Density-matrix bounds for HMgBH₂ as the orbital space grows

The model geometry is planar C2v, with these bond lengths in Å: Mg–B 2.29; B–H1, B–H2 1.21; Mg–H3 1.73. Angles: B–Mg–H3 180°, H1–B–Mg 124°. H(M) is the Coulomb Hamiltonian of 8 electrons in the 4 highest filled orbitals of restricted Hartree–Fock/cc-pVDZ and the first M − 4 of their MP2 natural virtual orbitals, with 6 inner orbitals (4 a₁, 1 b₁, 1 b₂) kept full. This finite model is defined by its integrals in double precision, and its lower bounds say nothing about the continuum.

Orbitals (C2v labels; main atomic weights; outer means beyond the valence shells):
1 (a₁): σ(B–H); B 2s 49%, H1/H2 1s 45%
2 (b₂): σ(B–H); B 2p 50%, H1/H2 1s 50%
3 (a₁): σ(Mg–H3); H3 1s 52%, Mg 3s 34%
4 (a₁): σ(Mg–B); B 2p 52%, H3 1s 21%
5 (a₁): σ*(Mg–B, Mg–H3); Mg 3s 53%, H3 1s 15%
6 (b₂): σ*(B–H); H1/H2 1s 46%, B 2p 46%
7 (b₁): B 2pπ
8 (a₁): σ*(B–H); H1/H2 1s 46%, B 2s 29%
9 (b₂): outer
10 (a₁): σ*(Mg–H3); Mg 3p 72%, H3 1s 10%, non-valence 14%
11 (a₁): outer
12 (b₁): partly outer

E(M) is its lowest singlet eigenvalue, in millihartree (mEh) from the Hartree–Fock determinant Φ, at −225.9618 hartree. How tight are the lower bounds at M = 5, 6, 7, 8, 9, 11 and 12, and does a bound for one space hold in the next?

Energy bounds are rounded outwards (lower ones down, upper ones up), and the tabulated MP2, CCSD and CCSD(T) energies towards E. The gaps and percentages that follow come from the printed numbers, and are rounded up where marked ≤.

⟨H⟩ is linear in the one- and two-electron density matrices (the moments), so its minimum under conditions that every state obeys is a lower bound, here certified in interval arithmetic. The minimizing moments are called the optimum. With annihilators a, occupations n = a†a and their total N, ⟨B†B⟩ ≥ 0 for any linear combination B of monomials aa (D), a†a† (Q) or a†a (G). For aaa (T1) or a†aa (T2), the three-electron terms cancel in ⟨B†B + BB†⟩ ≥ 0. The moments are spin-invariant, and obey the sum rules ⟨X(N − 8)⟩ = ⟨XS_z⟩ = 0 for X = 1 or a†a.

The MP2 occupations of orbitals 5 to 12 are 0.018, 0.014, 0.013, 0.011, 0.0085, 0.0082, 0.0072, 0.0053. Full CI gives the trial states Ψ, which are numerically exact.
M | determinants | totally symmetric singlet functions | distinct moments | E ≤
5 | C(5,4)² = 25 | 11 | 118 | −9.1486
6 | C(6,4)² = 225 | 57 | 204 | −19.6818
7 | C(7,4)² = 1,225 | 152 | 245 | −30.1073
8 | C(8,4)² = 4,900 | 520 | 421 | −47.3365
9 | C(9,4)² = 15,876 | 1,506 | 648 | −57.996
11 | C(11,4)² = 108,900 | 9,556 | 1,495 | −87.09
12 | C(12,4)² = 245,025 | 18,489 | 1,779 | −93.10

Lower bounds, each with its gap over the correlation energy −E(M) and its seconds (– was not run):
M | DQ | DQG | DQG+T1 | DQG+T1+T2
5 | −9.1487 (≤ 0.0011%, 0.02) | −9.1487 (≤ 0.0011%, 0.04) | −9.1487 (≤ 0.0011%, 0.05) | −9.1487 (≤ 0.0011%, 0.2)
6 | −38.82 (97%, 0.04) | −20.783 (5.6%, 0.07) | −20.065 (1.9%, 0.1) | −19.6840 (0.011%, 0.6)
7 | −65.1 (116%, 0.04) | −33.65 (12%, 0.09) | −31.487 (4.6%, 0.2) | −30.1311 (0.079%, 0.9)
8 | −158.0 (234%, 0.09) | −58.30 (23%, 0.2) | −50.17 (6.0%, 0.4) | −47.4499 (0.24%, 2.5)
9 | −310 (435%, 0.2) | −71.84 (24%, 0.4) | −63.52 (9.5%, 1.0) | −58.212 (0.37%, 7.3)
11 | −618 (610%, 1.6) | −102.48 (18%, 2.6) | −95.80 (10%, 5.5) | –
12 | −795 (754%, 2.7) | −110.98 (19%, 4.1) | −105.41 (13%, 9.0) | –
At M = 5 there are only two holes, for which Q is exact.

At M = 6 (moments are uncertified), the DQG optimum violates T1, for example on orbitals 2 [σ(B–H)], 3 [σ(Mg–H3)], 4 [σ(Mg–B)], 5 [σ*(Mg–B, Mg–H3)] and 6 [σ*(B–H)]. Take B₁ = a₄↑a₃↓a₃↑, B₂ = a₄↑a₂↓a₂↑, B₃ = a₆↓a₆↑a₄↑ and B₄ = a₅↓a₅↑a₄↑ (braces are anticommutators).
rounded mean of | Ψ | DQG
{B₁†, B₁} = n₃↑n₃↓n₄↑ + (1−n₃↑)(1−n₃↓)(1−n₄↑) = 1 − n₃↑ − n₃↓ − n₄↑ + n₃↑n₃↓ + n₃↑n₄↑ + n₃↓n₄↑ | 0.9881 | 0.9883
{B₂†, B₂} = n₂↑n₂↓n₄↑ + (1−n₂↑)(1−n₂↓)(1−n₄↑) | 0.9854 | 0.9860
{B₃†, B₃} = n₄↑n₆↑n₆↓ + (1−n₄↑)(1−n₆↑)(1−n₆↓) | 0.0115 | 0.0109
{B₄†, B₄} = n₄↑n₅↑n₅↓ + (1−n₄↑)(1−n₅↑)(1−n₅↓) | 0.0039 | 0.0030
{B₁†, B₂} = [n₄↑ + (1−n₄↑)]a†₃↑a†₃↓a₂↓a₂↑ = a†₃↑a†₃↓a₂↓a₂↑ | 0.0005 | −0.0005
{B₁†, B₃} = [n₄↑ + (1−n₄↑)]a†₃↑a†₃↓a₆↓a₆↑ = a†₃↑a†₃↓a₆↓a₆↑ | −0.0068 | −0.0034
{B₁†, B₄} = [n₄↑ + (1−n₄↑)]a†₃↑a†₃↓a₅↓a₅↑ = a†₃↑a†₃↓a₅↓a₅↑ | −0.0381 | −0.0408
{B₂†, B₃} = [n₄↑ + (1−n₄↑)]a†₂↑a†₂↓a₆↓a₆↑ = a†₂↑a†₂↓a₆↓a₆↑ | −0.0584 | −0.0606
{B₂†, B₄} = [n₄↑ + (1−n₄↑)]a†₂↑a†₂↓a₅↓a₅↑ = a†₂↑a†₂↓a₅↓a₅↑ | −0.0038 | 0.0179
{B₃†, B₄} = [n₄↑ + (1−n₄↑)]a†₆↑a†₆↓a₅↓a₅↑ = a†₆↑a†₆↓a₅↓a₅↑ | 0.0043 | 0.0032
For B = B₁ − B₂ − 9B₃ + 17B₄, the last column gives ⟨B†B + BB†⟩ = 0.9883 + 0.9860 + 81×0.0109 + 289×0.0030 + 2×0.0005 + 18×0.0034 − 34×0.0408 − 18×0.0606 − 34×0.0179 − 306×0.0032 = −0.2794, against 0.6203 in Ψ. Alone, this 4×4 block gives E ≥ −20.742, closing 3.7% of the gap.

At M = 6, the DQG optimum violates T2, for example on orbitals 2 [σ(B–H)], 5 [σ*(Mg–B, Mg–H3)] and 6 [σ*(B–H)]. Take B₁ = a†₂↓a₆↑a₅↑, B₂ = a†₆↓a₅↑a₂↑ and B₃ = a†₅↓a₆↑a₂↑.
rounded mean of | Ψ | DQG
{B₁†, B₁} = (1−n₂↓)n₅↑n₆↑ + n₂↓(1−n₅↑)(1−n₆↑) = n₂↓ − n₂↓n₅↑ − n₂↓n₆↑ + n₅↑n₆↑ | 0.9825 | 0.9841
{B₂†, B₂} = n₂↑n₅↑(1−n₆↓) + (1−n₂↑)(1−n₅↑)n₆↓ | 0.0128 | 0.0119
{B₃†, B₃} = n₂↑(1−n₅↓)n₆↑ + (1−n₂↑)n₅↓(1−n₆↑) | 0.0026 | 0.0010
{B₁†, B₂} = [n₅↑ + (1−n₅↑)]a†₆↑a†₆↓a₂↓a₂↑ = a†₆↑a†₆↓a₂↓a₂↑ | −0.0584 | −0.0606
{B₁†, B₃} = −[n₆↑ + (1−n₆↑)]a†₅↑a†₅↓a₂↓a₂↑ = −a†₅↑a†₅↓a₂↓a₂↑ | 0.0038 | −0.0179
{B₂†, B₃} = −[n₂↑ + (1−n₂↑)]a†₅↑a†₅↓a₆↓a₆↑ = −a†₅↑a†₅↓a₆↓a₆↑ | −0.0043 | −0.0032
For B = B₁ + 7B₂ + 15B₃, the last column gives ⟨B†B + BB†⟩ = 0.9841 + 49×0.0119 + 225×0.0010 − 14×0.0606 − 30×0.0179 − 210×0.0032 = −0.2652, against 0.5881 in Ψ. Alone, this 3×3 block gives E ≥ −20.713, closing 6.4% of the gap.

At M = 7, the DQG optimum violates T1, for example on orbitals 2 [σ(B–H)], 6 [σ*(B–H)] and 7 [B 2pπ]. For B = a₇↑a₆↑a₂↑, {B†, B} = n₂↑n₆↑n₇↑ + (1−n₂↑)(1−n₆↑)(1−n₇↑) = 1 − n₂↑ − n₆↑ − n₇↑ + n₂↑n₆↑ + n₂↑n₇↑ + n₆↑n₇↑ has the mean 0.0002 in Ψ, but −0.0009 in that optimum. Alone, this inequality gives E ≥ −33.61, closing 1.1% of the gap.

At M = 7, the DQG optimum violates T2, for example on orbitals 2 [σ(B–H)], 5 [σ*(Mg–B, Mg–H3)] and 6 [σ*(B–H)]. Take B₁ = a†₆↓a₅↓a₂↑ and B₂ = a†₅↑a₆↑a₂↑.
rounded mean of | Ψ | DQG
{B₁†, B₁} = n₂↑n₅↓(1−n₆↓) + (1−n₂↑)(1−n₅↓)n₆↓ = n₆↓ + n₂↑n₅↓ − n₂↑n₆↓ − n₅↓n₆↓ | 0.0123 | 0.0113
{B₂†, B₂} = n₂↑(1−n₅↑)n₆↑ + (1−n₂↑)n₅↑(1−n₆↑) | 0.0028 | −0.0001
{B₁†, B₂} = [n₂↑ + (1−n₂↑)]a†₅↑a†₅↓a₆↓a₆↑ = a†₅↑a†₅↓a₆↓a₆↑ | 0.0039 | 0.0039
The last column's −0.0001 for B₂ is already impossible, and the cross term makes it worse. For B = B₁ − 2B₂, ⟨B†B + BB†⟩ = 0.0113 − 4×0.0001 − 4×0.0039 = −0.0047, against 0.0079 in Ψ. Alone, this 2×2 block gives E ≥ −33.57, closing 2.3% of the gap.

The best bounds enclose the fall in E at each step. The last two columns name the first trial state that lies below the smaller space's lower bound.
step | at least | at most | undercuts DQG | undercuts DQ
5 → 6 | −9.1487 − (−19.6818) = 10.5331 | −9.1486 − (−19.6840) = 10.5354 | M = 6 | M = 6
6 → 7 | −19.6840 − (−30.1073) = 10.4233 | −19.6818 − (−30.1311) = 10.4493 | M = 7 | M = 8
7 → 8 | −30.1311 − (−47.3365) = 17.2054 | −30.1073 − (−47.4499) = 17.3426 | M = 8 | M = 11
8 → 9 | −47.4499 − (−57.996) = 10.5461 | −47.3365 − (−58.212) = 10.8755 | M = 11 | none here
9 → 11 | −58.212 − (−87.09) = 28.878 | −57.996 − (−95.80) = 37.804 | M = 11 | none here
11 → 12 | −95.80 − (−93.10) = −2.7, but 0 since the spaces are nested | −87.09 − (−105.41) = 18.32 | none here | none here
So a bound does not carry over: the best one for M = 5, 6, 7, 8 or 9 is provably false in the next space.

Floating-point approximations, and the side of E(M) on which the bounds put them:
M | MP2 | CCSD | CCSD(T)
5 | −6.5 above | −9.1486 undecided | −9.1486 undecided
6 | −14.4 above | −19.609 above | −19.659 above
7 | −20.1 above | −29.997 above | −30.060 above
8 | −31.9 above | −47.09 above | −47.241 above
9 | −41.1 above | −57.63 above | −57.853 above
11 | −62.3 above | −86.47 above | −86.86 above
12 | −67.5 above | −92.37 above | −92.85 above
With all 37 virtual orbitals, MP2 gives −120.0.